Weighted cluster bounds for the Hubbard model with exchange on the rectangular lattice at n = 1

Spin-½ electrons move on an infinite two-dimensional lattice. The bond vectors, in the lattice basis, are of two types:
  α (chains): (1,0), with t = 1, J = 0.5
  β (between chains): (0,1), with t = 0.8, J = 0.32
Each site has four bonds.

  H = Σ_bonds [−t T_ij + J S_i·S_j] + Σ_sites (U/2) q_i²,

with T_ij = Σ_σ (c†_iσ c_jσ + h.c.), q_i = n_i − 1 and S_i the spin at i. Here U = 2. There is n = 1 electron per site, and e is the ground-state energy per site. How well do clusters of 2 to 8 sites bound e from below?

Bounds are rounded outwards (lower ones down, upper ones up), and levels are rounded down unless marked “about”. Unless stated otherwise, gaps and percentages come from the printed numbers.

Single bonds. Sharing each site's terms equally among its bonds writes H as a sum of two-site operators h.
  α, 1 per cell: h = −T_12 + 0.5 S_1·S_2 + 0.25(q_1² + q_2²). Its covalent and even ionic singlets form [[−0.375, −2], [−2, 0.5]]. With N = 0 to 4 electrons the lowest levels are 0.5, −0.75, 0.0625 − 0.0625√1073 ≥ −1.9848, −0.75 and 0.5.
  β, 1 per cell: h = −0.8 T_12 + 0.32 S_1·S_2 + 0.25(q_1² + q_2²). Its covalent and even ionic singlets form [[−0.24, −1.6], [−1.6, 0.5]]. The levels are 0.5, −0.55, −1.5123, −0.55 and 0.5.
The minima add, so e ≥ −1.9848 − 1.5123 = −3.4971.

Upper bounds come from trial states. Uncorrelated sites, filled at random so as to minimize just the on-site terms, have energy 0. A Hartree–Fock state in a doubled cell (local spins up to 0.27, hardly any net spin) gives e ≤ −1.0976. Separate strips holding 7/8 of the bonds, in matrix-product states of bond dimension 120, give e ≤ −1.0533. A gap is the distance from a lower bound to −1.0976, relative to the energy 1.0976 gained over the uncorrelated sites.

Anderson's clusters. Averaging a ground state over the lattice's symmetries keeps its energy and gives equivalent terms equal means. So if a cluster operator h has the same total coefficient, for each type of term, as one cell of H, then e = ⟨h⟩, which is at least the lowest level λ of h over all sectors of particle number and Sᶻ. Particle–hole symmetry makes a chemical potential unnecessary. A cluster's means refer to the lowest state of h, or to a mixture if there are several. The table gives the lower bound on e when each total is shared equally, and when the shares are optimized. Sites are named by position, so 10 is the site at (1,0).
row | sites | shape | bonds | largest sector | equal weights | optimized | gap | seconds
(a) | 00 01 10 | path | 1α 1β | 9 | −2.3894 | −2.3134 | 111% | <0.1
(b) | 00 01 10 11 | 4-ring | 2α 2β | 36 | −1.8586 | −1.8586 | 69% | <0.1
(c) | 01 10 11 21 | star | 2α 1β | 36 | −1.9829 | −1.8381 | 67% | <0.1
(d) | 00 01 10 11 20 | 4-ring, one dangling site | 3α 2β | 100 | −1.7714 | −1.6162 | 47% | 0.2
(e) | 01 10 11 12 21 | star | 2α 2β | 100 | −1.6760 | −1.4956 | 36% | <0.1
(f) | 00 01 10 11 20 21 | two 4-rings | 4α 3β | 400 | −1.6820 | −1.5870 | 45% | 0.2
(g) | 01 02 10 11 12 21 | 4-ring, two dangling sites | 3α 3β | 400 | −1.7017 | −1.4946 | 36% | 1
(h) | 00 01 10 11 20 21 30 | two 4-rings, one dangling site | 5α 3β | 1225 | −1.6431 | −1.5245 | 39% | 1
(i) | 00 01 02 10 11 12 21 | two 4-rings, one dangling site | 4α 4β | 1225 | −1.7082 | −1.4922 | 36% | 2
(j) | 00 01 10 11 20 21 30 31 | three 4-rings | 6α 4β | 4900 | −1.5911 | −1.4942 | 36% | 3
(k) | 01 10 11 12 20 21 22 31 | two 4-rings, two dangling sites | 5α 4β | 4900 | −1.7214 | −1.4793 | 35% | 4
With equal weights (f), (g), (i) and (k) each lose to some smaller cluster. Optimized, (e) with 5 sites beats every equal-weight row. At equal size, optimized (c) beats (b), (e) beats (d), (g) beats (f) and (k) beats (j) despite having fewer bonds.

Number the sites as listed, from 1. Row (a) has bonds α 13, β 12. Its optimized weights round to
  h = −T_13 − 0.8 T_12 + 0.5 S_1·S_3 + 0.32 S_1·S_2 + 0.97 q_1² − 0.04 q_2² + 0.07 q_3².
With 0, 1, 2, … electrons the lowest levels are about 1.00, −0.86, −2.313, −2.314, −2.313, −0.86, 1.00. The proved minimum gives e ≥ −2.3136. A separate certificate, not shown, has less rounded coefficients, and its own minimum over all particle numbers gives −2.3134.

Row (d) has bonds α 13 24 35, β 12 34. Its optimized weights round to
  h = −0.47 T_13 − 0.33 T_24 − 0.2 T_35 − 0.33 T_12 − 0.47 T_34 + 0.3 S_1·S_3 + 0.03 S_2·S_4 + 0.17 S_3·S_5 + 0.03 S_1·S_2 + 0.29 S_3·S_4 − 0.02 q_1² + 0.4 q_2² + 0.72 q_3² − 0.03 q_4² − 0.07 q_5².
The levels are about 1.00, −0.21, −1.24, −1.54, −1.614, −1.616, −1.614, −1.54, −1.24, −0.21, 1.00. The proved minimum gives e ≥ −1.6165. A separate certificate with less rounded coefficients gives −1.6162.

Row (e) has bonds α 13 35, β 23 34. Its optimized weights round to
  h = −(T_13 + T_35)/2 − 0.8(T_23 + T_34)/2 + 0.5(S_1·S_3 + S_3·S_5)/2 + 0.32(S_2·S_3 + S_3·S_4)/2 − 0.02(q_1² + q_5²)/2 − 0.01(q_2² + q_4²)/2 + 1.03 q_3².
The levels are about 1.00, −0.55, −1.495, −1.494, −1.495, −1.496, −1.495, −1.494, −1.495, −0.55, 1.00. The proved minimum gives e ≥ −1.4957. A separate certificate with less rounded coefficients gives −1.4956.

Row (k) has bonds α 13 25 36 47 68, β 23 34 56 67. In its certificate, h is the sum over rows of the coefficient times the average of the operators.
operators | equal share | mean at equal shares (uncertified) | optimized coefficient, rounded
T_ij on α bonds, total −1:
  T_13, T_68 | 2/5 | 1.56 | −0.44
  T_25, T_47 | 2/5 | 1.57 | −0.07
  T_36 | 1/5 | 0.39 | −0.49
q_i², total 1:
  q_1², q_8² | 1/4 | 0.31 | −0.02
  q_2², q_4², q_5², q_7² | 1/2 | 0.35 | 0.2
  q_3², q_6² | 1/4 | 0.38 | 0.82
S_i·S_j on α bonds, total 0.5:
  S_1·S_3, S_6·S_8 | 2/5 | −0.37 | 0.33
  S_2·S_5, S_4·S_7 | 2/5 | −0.37 | −0.12
  S_3·S_6 | 1/5 | −0.04 | 0.29
The terms that leave no choice add −0.8(T_23 + T_34 + T_56 + T_67)/4 + 0.32(S_2·S_3 + S_3·S_4 + S_5·S_6 + S_6·S_7)/4.
The levels are about 1.00, −0.03, −0.93, −1.13, −1.33, −1.41, −1.459, −1.470, −1.479, −1.470, −1.459, −1.41, −1.33, −1.13, −0.93, −0.03, 1.00. The proved minimum gives e ≥ −1.4794. A separate certificate with less rounded coefficients gives −1.4793. Equal weights let ⟨T_25⟩ exceed ⟨T_36⟩ by 1.18, and the optimum brings both to about 1.08.

Reweighting (k) gains 0.2421, or 39% of its gap at equal weights. By the unrounded bounds of separate runs, reweighting only T_ij gives 65% of that gain, only S_i·S_j gives 57% and only q_i² gives 4%. Reweighting all but T_ij gives 68%, all but S_i·S_j gives 95% and all but q_i² gives 84%.

The gap 0.3817 of (k) splits among the terms of H by the difference of their uncertified means:
term | coefficient per site | mean in the bound | in the best trial state | part of the gap
T_ij on α bonds | −1 | 1.0762 | 0.9079 | 0.168
T_ij on β bonds | −0.8 | 0.7975 | 0.5540 | 0.195
q_i² | 1 | 0.3637 | 0.3591 | −0.005
S_i·S_j on α bonds | 0.5 | −0.1867 | −0.1477 | 0.020
S_i·S_j on β bonds | 0.32 | −0.1108 | −0.0992 | 0.004

Result: −1.4793 ≤ e ≤ −1.0976, a gap of 35%. The lower bound comes from the separate certificate for row (k).